Twelve spin-polarized electrons on Haldane's sphere at 2l = 23 with V₁ and V₃ repulsion

N = 12 spin-polarized electrons share the 24 orbitals of one Landau level on a sphere, a finite shell with l = 23/2. That is the value 2l = (7/3) N − 5 of Jain's ν = 3/7 state. With n_m the number of pairs of angular momentum 2l − m (m odd), and Haldane's pseudopotentials V_m as coefficients,
H = n₁ + 0.5 n₃.
Bound the ground-state energy E.

Bounds are rounded outwards (lower ones down, upper ones up), and the certificate's constant down. Gaps come from the printed numbers.

The 12 numbers n_m ≥ 0 sum to 66. Spread evenly over the pair states they give 15.66, the mean energy of all 2,704,156 states. The occupations 001111110000000011111100 of the L_z orbitals give E ≤ 12.33. An unrestricted determinant (0.1 s) gives E ≤ 12.19. The best vector in 61,108 occupation states (12 s) gives E ≤ 11.45. Gaps to the best upper bound are given as shares of the 4.21 gained below that mean.

Minimizing ⟨H⟩ over mean n_m, under conditions that every state obeys, bounds E from below. The rank-k density multipole has the square G_k = 12 + 2 Σ R_k(m) n_m ≥ 0, where the 6j symbol in R_k(m) = 24(−1)^m{23/2 23/2 23−m; 23/2 23/2 k} makes it a polynomial in x = (23 − m)(24 − m)/287.5 − 1: R₁ = x, R₂ = (1725 x² + 6 x − 575)/1144.
The G_k with k ≤ 1 leave the bound at the trivial 0.
With G₁ and G₂ alone, the minimum 0.66 has n₁ ≈ 0.665, n₅ ≈ 49.45 and n₂₃ ≈ 15.88, where R₂ ≈ 0.372, −0.447, 1.000 and G₁ = G₂ = 0. Dually, with rounded multipliers, every V_m ≥ 0.1431 + 0.8038 R₁ + 0.6606 R₂, and Σ R_k n_m ≥ −6, so E ≥ 66·0.1431 − 6·1.4644 ≥ 0.65.
With G₁, …, G₃ alone, the minimum 6.97 has n₁ ≈ 6.97, n₅ ≈ 34.15, n₁₃ ≈ 6.58 and n₁₅ ≈ 18.30, where R₃ ≈ −0.026, −0.279, 0.345, 0.079 and G₁ = G₂ = G₃ = 0. Dually, again with rounded multipliers, every V_m ≥ 0.2559 + 0.6718 R₁ + 0.6505 R₂ + 0.3308 R₃, so E ≥ 66·0.2559 − 6·1.6531 ≥ 6.97.
With G₁, …, G₆ alone, the minimum 7.06 has n₁ ≈ 7.06, n₅ ≈ 33.78, n₁₃ ≈ 9.96, n₁₅ ≈ 14.24 and n₂₃ ≈ 0.948, where R₆ ≈ −0.451, −0.046, 0.158, −0.266, 1.000 and G₁ = G₂ = G₃ = G₆ = 0.
With G₁, …, G₈ alone, the minimum 8.49 has n₁ ≈ 8.49, n₅ ≈ 25.70, n₉ ≈ 16.69, n₁₁ ≈ 0.0185, n₁₅ ≈ 4.75, n₁₇ ≈ 7.47 and n₂₃ ≈ 2.88, where R₈ ≈ −0.245, −0.146, −0.133, −0.238, 0.247, −0.266, 1.000 and G₁ = G₂ = G₃ = G₆ = G₇ = G₈ = 0.
Each row gives the bound, and the multipole that its minimum violates most, both from unrounded n_m.
conditions | E ≥ | gap | worst multipole | time
G_k, k ≤ 1 | 0.00 | 272% | G₂ = −51 | <1 ms
G_k, k ≤ 2 | 0.66 | 256% | G₇ = −51 | <1 ms
G_k, k ≤ 3 | 6.97 | 106% | G₇ = −19 | <1 ms
G_k, k ≤ 4 | 6.97 | 106% | G₇ = −19 | <1 ms
G_k, k ≤ 5 | 6.97 | 106% | G₇ = −19 | <1 ms
G_k, k ≤ 6 | 7.06 | 104% | G₇ = −23 | <1 ms
G_k, k ≤ 8 | 8.49 | 70% | G₁₃ = −17 | 2 ms
G_k, k ≤ 10 | 8.49 | 70% | G₁₃ = −17 | 2 ms
G_k, k ≤ 12 | 8.49 | 70% | G₁₃ = −17 | 4 ms
G_k, k ≤ 16 | 8.79 | 63% | all ≥ 0 | 6 ms

A rounded certificate for the full linear program subtracts
0.37 G₁ + 0.3171 G₂ + 0.1247 G₃ + 0.0567 G₆ + 0.0747 G₇ + 0.0311 G₈ + 0.0186 G₁₂ + 0.0435 G₁₃ + 0.0337 G₁₄ + 0.009 G₁₅
from H, leaving the constant −12.9492 and pair energies ≥ 0.3293. So E ≥ 66·0.3293 − 12.9492 ≥ 8.78. The best trial state's excess of 2.67 over that sits, by unrounded values, in G₂ (19%), G₇ (17%), G₆ (15%), G₃ (13%), G₈ (10%) and G₁₃ (10%), with the other 16% in smaller terms. The unrounded certificate, which isn't printed, proves the stronger 8.79.

For cubic O, O†O + OO† has no three-body part, so it constrains the n_m too. Its positivity for O = a†a†a† (T1: 30 blocks up to 4×4, 40 ms) gives 10.44 (gap 24%). Adding O = a†a†a (T2: 34 blocks up to 12×12, 0.1 s) gives 10.71 (gap 18%). In all, 10.71 ≤ E ≤ 11.45, with the lower bound from the run with T2, whose own certificate isn't printed.

The mean n_m for m ≤ 19 at each optimum, and the structure factor from all the unrounded n_m (uncertified):
m | x | spread evenly | linear program | + T1, T2 | best trial
1 | 0.76 | 10.76 | 7.99 | 7.98 | 7.56
3 | 0.46 | 9.80 | 1.61 | 5.47 | 7.77
5 | 0.19 | 8.85 | 23.21 | 15.28 | 11.57
7 | −0.05 | 7.89 | 4.96 | 8.88 | 11.01
9 | −0.27 | 6.93 | 8.98 | 7.88 | 7.48
11 | −0.46 | 5.98 | 4.36 | 5.22 | 5.24
13 | −0.62 | 5.02 | 0 | 3.23 | 3.61
15 | −0.75 | 4.07 | 6.58 | 3.45 | 3.14
17 | −0.85 | 3.11 | 2.60 | 3.41 | 3.10
19 | −0.93 | 2.15 | 4.45 | 2.72 | 2.75
G_k/12 for k = 1, …, 12, linear program: 0, 0, 0, 1.85, 1.24, 0, 0, 0, 1.14, 2.10, 1.25, 0.
+ T1, T2: 0.01, 0.10, 0.23, 1.56, 0.71, 0.41, 0.27, 0.49, 0.89, 1.17, 0.82, 0.50.
Best trial: 0.00, 0.13, 0.22, 1.50, 0.52, 0.57, 0.52, 0.74, 0.70, 0.73, 0.62, 0.63.

With the same H and other fluxes:
2l | E ≥ | E ≤
21 | 12.50 | 13.06
22 | 11.59 | 12.27
23 | 10.71 | 11.45
24 | 9.88 | 10.57
The cusp E(22) + E(24) − 2E(23) lies between −1.43 and 1.42, which leaves its sign open.